Four strictly correlated electrons in a dot of 16 squares

In the continuous plane, the density ρ is constant on unit squares, listed with their lowest corners: A (0,0) 0.4, B (1,0) 0.2, C (2,0) 0.1, D (3,0) 0.35, E (0,1) 0.4, F (1,1) 0.25, G (2,1) 0.1, H (3,1) 0.3, J (0,2) 0.3, K (1,2) 0.35, L (2,2) 0.1, M (3,2) 0.2, P (0,3) 0.25, Q (1,3) 0.4, R (2,3) 0.15, Y (3,3) 0.15. Pairs at distance d repel with w = 1/d. V is the least mean repulsion of any plan, a joint distribution of the 4 positions with density ρ.

Bounds on V are rounded outwards (lower ones down, upper ones up). Gaps come from the printed numbers.

With ∫rρ = (7.1, 7.8) and ∫r²ρ ≈ 38.967, the mean d² of a pair is at most (2/3)(38.967 − 111.25/4) ≈ 7.436, which would need a fixed centre of mass. As w is falling and convex in d², V ≥ 2.200.

A plan on cell centres becomes a continuous one, with the same distances, when all particles slide together across their cells. This one gives V ≤ 2.594:
probability | cells | d² | repulsion, rounded
0.05 | ADJL | 9, 4, 8, 13, 5, 4 | 0.3333 + 0.5000 + 0.3536 + 0.2774 + 0.4472 + 0.5000 = 2.4115
0.1 | AFHQ | 2, 10, 10, 4, 4, 8 | 0.7071 + 0.3162 + 0.3162 + 0.5000 + 0.5000 + 0.3536 = 2.6931
0.1 | AGJQ | 5, 4, 10, 5, 5, 2 | 0.4472 + 0.5000 + 0.3162 + 0.4472 + 0.4472 + 0.7071 = 2.8649
0.15 | AHKP | 10, 5, 9, 5, 13, 2 | 0.3162 + 0.4472 + 0.3333 + 0.4472 + 0.2774 + 0.7071 = 2.5284
0.15 | BEMQ | 2, 8, 9, 10, 5, 5 | 0.7071 + 0.3536 + 0.3333 + 0.3162 + 0.4472 + 0.4472 = 2.6046
0.05 | BHKP | 5, 4, 10, 5, 13, 2 | 0.4472 + 0.5000 + 0.3162 + 0.4472 + 0.2774 + 0.7071 = 2.6951
0.05 | CEKY | 5, 5, 10, 2, 13, 5 | 0.4472 + 0.4472 + 0.3162 + 0.7071 + 0.2774 + 0.4472 = 2.6423
0.05 | CEMQ | 5, 5, 10, 10, 5, 5 | 0.4472 + 0.4472 + 0.3162 + 0.3162 + 0.4472 + 0.4472 = 2.4212
0.1 | DEKY | 10, 8, 9, 2, 13, 5 | 0.3162 + 0.3536 + 0.3333 + 0.7071 + 0.2774 + 0.4472 = 2.4348
0.05 | DELP | 10, 5, 18, 5, 4, 5 | 0.3162 + 0.4472 + 0.2357 + 0.4472 + 0.5000 + 0.4472 = 2.3935
0.15 | DFJR | 5, 13, 10, 2, 5, 5 | 0.4472 + 0.2774 + 0.3162 + 0.7071 + 0.4472 + 0.4472 = 2.6423

For a lower bound, take any plan and round each coordinate up or down at random, independently and without bias, to a mesh of spacing h. That adds a variance of h²/6 on average, so if w″ ≤ κ the repulsion rises by at most κh²/6 for each pair and axis, or 2κh² in all. Lowering 1/d to (3c² − d²)/(2c³) for d < c makes κ = 2/c³. Whatever the plan, each cell's weight goes equally to its corners, giving node occupations m. So for any potential u on the nodes, the rounded plan costs at least the mesh bound, Σmu + min(repulsion − Σu), minimized over all their configurations. For h = 1 and c = 2.5, with an optimal u rounded:
y = 0, x = 0, 1, 2, 3, 4: m = 0.1, 0.15, 0.075, 0.1125, 0.0875; u = 0.101, 0.245, 0.261, 0.152, 0.001
y = 1, x = 0, 1, 2, 3, 4: m = 0.2, 0.3125, 0.1625, 0.2125, 0.1625; u = 0.309, 0.512, 0.539, 0.403, 0.152
y = 2, x = 0, 1, 2, 3, 4: m = 0.175, 0.325, 0.2, 0.175, 0.125; u = 0.408, 0.61, 0.67, 0.492, 0.191
y = 3, x = 0, 1, 2, 3, 4: m = 0.1375, 0.325, 0.25, 0.15, 0.0875; u = 0.31, 0.512, 0.539, 0.402, 0.152
y = 4, x = 0, 1, 2, 3, 4: m = 0.0625, 0.1625, 0.1375, 0.075, 0.0375; u = 0.101, 0.245, 0.261, 0.151, 0
Rounded down, Σmu is 1.5276 and the minimum is 0.7154, with particles at (0, 0), (2, 2), (3, 2) and (0, 3).

Finer meshes, with upper bounds from sliding plans across cells of side h (the best of which stands for V in gap/V), give
h | nodes | c | mesh bound | 2κh², rounded up | V ≥ | V ≤ | gap/V | time
1 | 25 | 2.5 | 2.243 | 0.256 | 1.987 | 2.594 | 24% | 0.09 s
1/2 | 81 | 2.2 | 2.362 | 0.094 | 2.268 | 2.480 | 8.5% | 2 s

Averages over the finest plan (uncertified):
one electron in | the others' centre | nearest neighbour
A, around (0.5, 0.5) | (2.1, 2.4) | 1.9
B, around (1.5, 0.5) | (1.9, 2.4) | 1.9
C, around (2.5, 0.5) | (1.7, 2.5) | 2.3
D, around (3.5, 0.5) | (1.3, 2.3) | 2.4
E, around (0.5, 1.5) | (2.3, 2.1) | 1.8
F, around (1.5, 1.5) | (1.9, 2.0) | 1.7
G, around (2.5, 1.5) | (1.5, 2.4) | 2.0
H, around (3.5, 1.5) | (1.0, 2.1) | 2.3
J, around (0.5, 2.5) | (2.2, 1.7) | 1.8
K, around (1.5, 2.5) | (1.9, 1.8) | 1.7
L, around (2.5, 2.5) | (1.6, 1.7) | 2.0
M, around (3.5, 2.5) | (1.2, 1.8) | 2.3
P, around (0.5, 3.5) | (2.1, 1.4) | 1.9
Q, around (1.5, 3.5) | (1.8, 1.4) | 1.9
R, around (2.5, 3.5) | (1.7, 1.4) | 2.0
Y, around (3.5, 3.5) | (1.4, 1.7) | 2.4